Nine pairs in 14 uncorrelated levels, with repulsive pairing

A grain has 14 twofold levels at ε₁, …, ε₁₄ = 0, 1.2, 1.6, 2, 2.1, 3, 3.6, 3.9, 4.9, 5.6, 6, 6.2, 6.9, 13. With b_i† creating a pair in level i and n_i = b_i†b_i = 0 or 1, H = Σ 2ε_i n_i − Σ G_ij b_i†b_j, where G_ij = −3 for all i and j. Bound the lowest energy E of 18 electrons that are all paired (2,002 states).

After allowing for any numerical error, bounds are rounded outwards (lower ones down, upper ones up). Gaps come from the printed numbers.

The best single filling of nine levels gives E ≤ 44.6 + 27 = 71.6. Second-order perturbation theory lowers that by 3²/1.4 + 3²/2.2 + 3²/2.6 + 3²/3.4 + … (45 terms) ≈ 60.806, to 10.794, which the bounds below show to be under E. ⟨H⟩ is linear in the positive matrix P_ij = ⟨b_i†b_j⟩ of trace 9, and a single pair's energies are ≥ 0.37, 2.62, 3.45, 4.09, 5.10, …, so E ≥ 9·0.37 = 3.33. Yang's cap of 9·6/14 = 27/7 on P's eigenvalues gives E ≥ (27/7)·0.37 + (27/7)·2.62 + (9/7)·3.45 ≥ 15.96.

Projected BCS gives E ≤ 62.323 and diagonalization gives E ≤ 61.033, a gain of 10.567 on the single filling, and gaps are shares of that. Minimizing ⟨H⟩ under more and more conditions that every state obeys (⪰ 0 marks a Gram matrix) gives lower bounds:
(1) P ⪰ 0, ⟨n_i⟩ ≤ 1 and Σ⟨n_i⟩ = 9 (105 moments, 40 ms): E ≥ 44.599, gap 156%. This optimum has |P(1,2)| = 0.14, above √((1 − ⟨n₁⟩)(1 − ⟨n₂⟩)) = √((1 − 1.00)(1 − 1.00)), which (2) forbids.
(2) Holes, ⟨b_i b_j†⟩ ⪰ 0 (105 moments, 40 ms): E ≥ 60.859, gap 1.6%.
(3) Positive density matrices for all 91 sets of two levels (196 moments, 0.3 s): E ≥ 60.859, no gain to these digits.
(4) ⟨n_i n_j⟩ ⪰ 0 and Σ_j ⟨n_i n_j⟩ = 9⟨n_i⟩ (196 moments, 0.3 s): E ≥ 60.875, gap 1.5%. This optimum violates (5), with the eigenvalue −0.063 at k = 10.
(5) The 28 matrices ⟨m b_i†b_j + (1 − m) b_j b_i†⟩ ⪰ 0, with m = n_k or 1 − n_k and i, j ≠ k (196 moments, 0.5 s): E ≥ 60.880, gap 1.4%.
(6) Both halves of (5) separately, with Σ_(k≠i,j) ⟨n_k b_i†b_j⟩ = 8 P_ij for i ≠ j (1,288 moments, 2 s): E ≥ 60.944, gap 0.84%.
At (5), dropping (2) gives 60.153, (3) gives 60.859 and (4) gives 60.859.

Some of the moments at some of these optima (uncertified), beside the trial states':
optimum | (1) | (2) | (4) | (6) | projected BCS | diagonalization
⟨n₁⟩ | 1.00 | 0.98 | 0.98 | 0.98 | 0.99 | 0.98
⟨n₆⟩ | 1.00 | 0.96 | 0.96 | 0.96 | 0.97 | 0.96
⟨n₇⟩ | 1.00 | 0.94 | 0.95 | 0.94 | 0.97 | 0.95
⟨n₈⟩ | 1.00 | 0.94 | 0.94 | 0.93 | 0.97 | 0.94
⟨n₉⟩ | 1.00 | 0.88 | 0.86 | 0.88 | 0.96 | 0.88
⟨n₁₀⟩ | 0.00 | 0.12 | 0.14 | 0.12 | 0.06 | 0.12
⟨n₁₁⟩ | 0.00 | 0.09 | 0.09 | 0.09 | 0.05 | 0.09
⟨n₁₂⟩ | 0.00 | 0.08 | 0.08 | 0.08 | 0.05 | 0.09
⟨n₁₃⟩ | 0.00 | 0.07 | 0.07 | 0.07 | 0.05 | 0.07
⟨n₁₄⟩ | 0.00 | 0.03 | 0.03 | 0.03 | 0.02 | 0.03
P(9,1) | −0.13 | 0.04 | 0.04 | 0.04 | 0.03 | 0.03
P(9,8) | −0.12 | 0.08 | 0.08 | 0.08 | 0.04 | 0.07
P(9,10) | 0.00 | −0.24 | −0.29 | −0.25 | −0.10 | −0.23
P(9,11) | 0.00 | −0.18 | −0.17 | −0.18 | −0.10 | −0.16
P(9,14) | 0.00 | −0.06 | −0.05 | −0.06 | −0.07 | −0.06
P's top eigenvalue | 1.14 | 1.63 | 1.61 | 1.60 | 1.38 | 1.57

So E is 60.944 to 61.033, with the lower bound from step (6), whose own certificate isn't printed. Other sectors are bounded by separate runs of step (6) and of the trial states. With levels 9 and 10 blocked by single electrons (energy 4.9 + 5.6) and eight pairs in the rest, the total is 61.363 to 61.424. Breaking that pair changes the energy by 0.330 to 0.480, against 0.7 without interaction. With levels 8 and 10 blocked by single electrons (energy 3.9 + 5.6) and eight pairs in the rest, the total is 62.193 to 62.263. Breaking that pair changes the energy by 1.160 to 1.319, against 1.7 without interaction.